A one-dimensional mixture of three Bose gases with contact repulsion

Spinless particles fill an infinite line, with ħ = 1, total density 1 and pair potentials λc δ(x − x′). We bound the ground-state energy per particle, E, at λ = 0.05, 0.1, 1 and 2.

Species | Density | Mass | c with A | c with B | c with C
A (boson) | 0.1 | 1 | 4 | 2 | 1
B (boson) | 0.7 | 1 | 2 | 4 | 4
C (boson) | 0.2 | 4 | 1 | 4 | 5

Bounds on E and e(γ) are rounded outwards (lower ones down, upper ones up). Gaps come from the printed numbers.

A Lieb–Liniger gas of density n, inverse mass μ and coupling g has the energy density μn³e(γ)/2, with γ = g/(μn). Here e rises from γ at weak coupling to π²/3, and is enclosed from its integral equation, at the unrounded γ. The lowest state of any symmetry is bosonic, so this is a lower bound for any set of species that share μ and g. Split H into such pieces, where the μ's of those that hold a species add to at most its 1/mass, and the g's of those that hold a pair to at most its λc. The pieces' energies add to a lower bound.

λ | Piece | n | μ | g | γ | e(γ) ≥ | Energy
0.05 | ABC | 1 | 0.091 | 0.05 | 0.549 | 0.3959 | 0.01801
0.05 | AB | 0.8 | 0.75 | 0.05 | 0.0833 | 0.07357 | 0.01413
0.05 | BC | 0.9 | 0.159 | 0.1 | 0.699 | 0.4820 | 0.02793
0.05 | A | 0.1 | 0.159 | 0.1 | 6.29 | 1.956 | 0.00016
So E ≥ 0.0602. Unused coupling: BC 0.05, CC 0.1.
0.1 | ABC | 1 | 0.098 | 0.1 | 1.02 | 0.6490 | 0.03180
0.1 | AB | 0.8 | 0.64 | 0.1 | 0.195 | 0.1611 | 0.02639
0.1 | BC | 0.9 | 0.152 | 0.182 | 1.33 | 0.7910 | 0.04382
0.1 | A | 0.1 | 0.262 | 0.2 | 7.63 | 2.110 | 0.00028
0.1 | B | 0.7 | 0.11 | 0.018 | 0.234 | 0.1893 | 0.00357
So E ≥ 0.1058. Unused coupling: BC 0.118, CC 0.218.
1 | ABC | 1 | 0.18 | 1 | 5.56 | 1.855 | 0.1670
1 | AB | 0.8 | 0.36 | 1 | 3.47 | 1.468 | 0.1353
1 | BC | 0.9 | 0.07 | 0.54 | 8.57 | 2.198 | 0.0561
1 | A | 0.1 | 0.46 | 2 | 43.5 | 3.007 | 0.0007
1 | B | 0.7 | 0.39 | 1.46 | 5.35 | 1.824 | 0.1220
So E ≥ 0.481. Unused coupling: BC 2.46, CC 3.46.
2 | ABC | 1 | 0.22 | 2 | 9.09 | 2.24211 | 0.246632
2 | AB | 0.8 | 0.36 | 2 | 6.94 | 2.03605 | 0.187642
2 | BC | 0.9 | 0.03 | 0.48 | 17.8 | 2.66518 | 0.029144
2 | A | 0.1 | 0.42 | 4 | 95.2 | 3.15599 | 0.000663
2 | B | 0.7 | 0.39 | 3.52 | 12.9 | 2.48066 | 0.165919
So E ≥ 0.630. Unused coupling: BC 5.52, CC 7.52.

From above, a group of species shares one Lieb–Liniger wavefunction, with μ averaged over its particles and g over its pairs. Groups that overlap are independent, and add the mean field λc n n′ for each two of their species. Separate domains divide the line; n is then the density inside one, and its energy is weighted by its share.

λ | Group | Domain (share) | n | μ | g | γ | e(γ) ≤ | Energy
0.05 | A | 1 (0.26) | 5/13 | 1 | 0.2 | 0.520 | 0.3783 | 0.00280
0.05 | C | 1 (0.26) | 10/13 | 0.25 | 0.25 | 1.30 | 0.7779 | 0.01151
0.05 | B | 2 (0.74) | 35/37 | 1 | 0.2 | 0.211 | 0.1731 | 0.05421
Mean field adds 0.00385, so E ≤ 0.0724.
0.1 | A | 1 (0.26) | 5/13 | 1 | 0.4 | 1.04 | 0.6587 | 0.00487
0.1 | C | 1 (0.26) | 10/13 | 0.25 | 0.5 | 2.60 | 1.242 | 0.01837
0.1 | B | 2 (0.74) | 35/37 | 1 | 0.4 | 0.423 | 0.3177 | 0.09950
Mean field adds 0.00769, so E ≤ 0.1305.
1 | A | 1 (0.23) | 10/23 | 1 | 4 | 9.20 | 2.251 | 0.0213
1 | C | 1 (0.23) | 20/23 | 0.25 | 5 | 23.0 | 2.789 | 0.0527
1 | B | 2 (0.77) | 10/11 | 1 | 4 | 4.40 | 1.664 | 0.4813
Mean field adds 0.0870, so E ≤ 0.643.
2 | AB | 1 (0.84) | 20/21 | 1 | 7.125 | 7.48 | 2.095 | 0.7601
2 | C | 2 (0.16) | 1.25 | 0.25 | 10 | 32.0 | 2.916 | 0.1139
So E ≤ 0.874.

Method | λ = 0.05 | λ = 0.1 | λ = 1 | λ = 2
E ≥, pieces of one species (0.09 s per λ) | 0.0410 | 0.0732 | 0.326 | 0.416
E ≥, pieces of up to two species (0.06 s) | 0.0573 | 0.1031 | 0.479 | 0.628
E ≥, pieces of up to three species (0.07 s) | 0.0602 | 0.1058 | 0.481 | 0.630
E ≤, all independent | 0.0771 | 0.1453 | 1.047 | 1.857
E ≤, one group | 0.0744 | 0.1365 | 0.698 | 0.935
E ≤, all apart | 0.0819 | 0.1475 | 0.692 | 0.906
E ≤, best grouping | 0.0724 | 0.1305 | 0.643 | 0.874
best gap/upper bound | 17% | 19% | 25% | 28%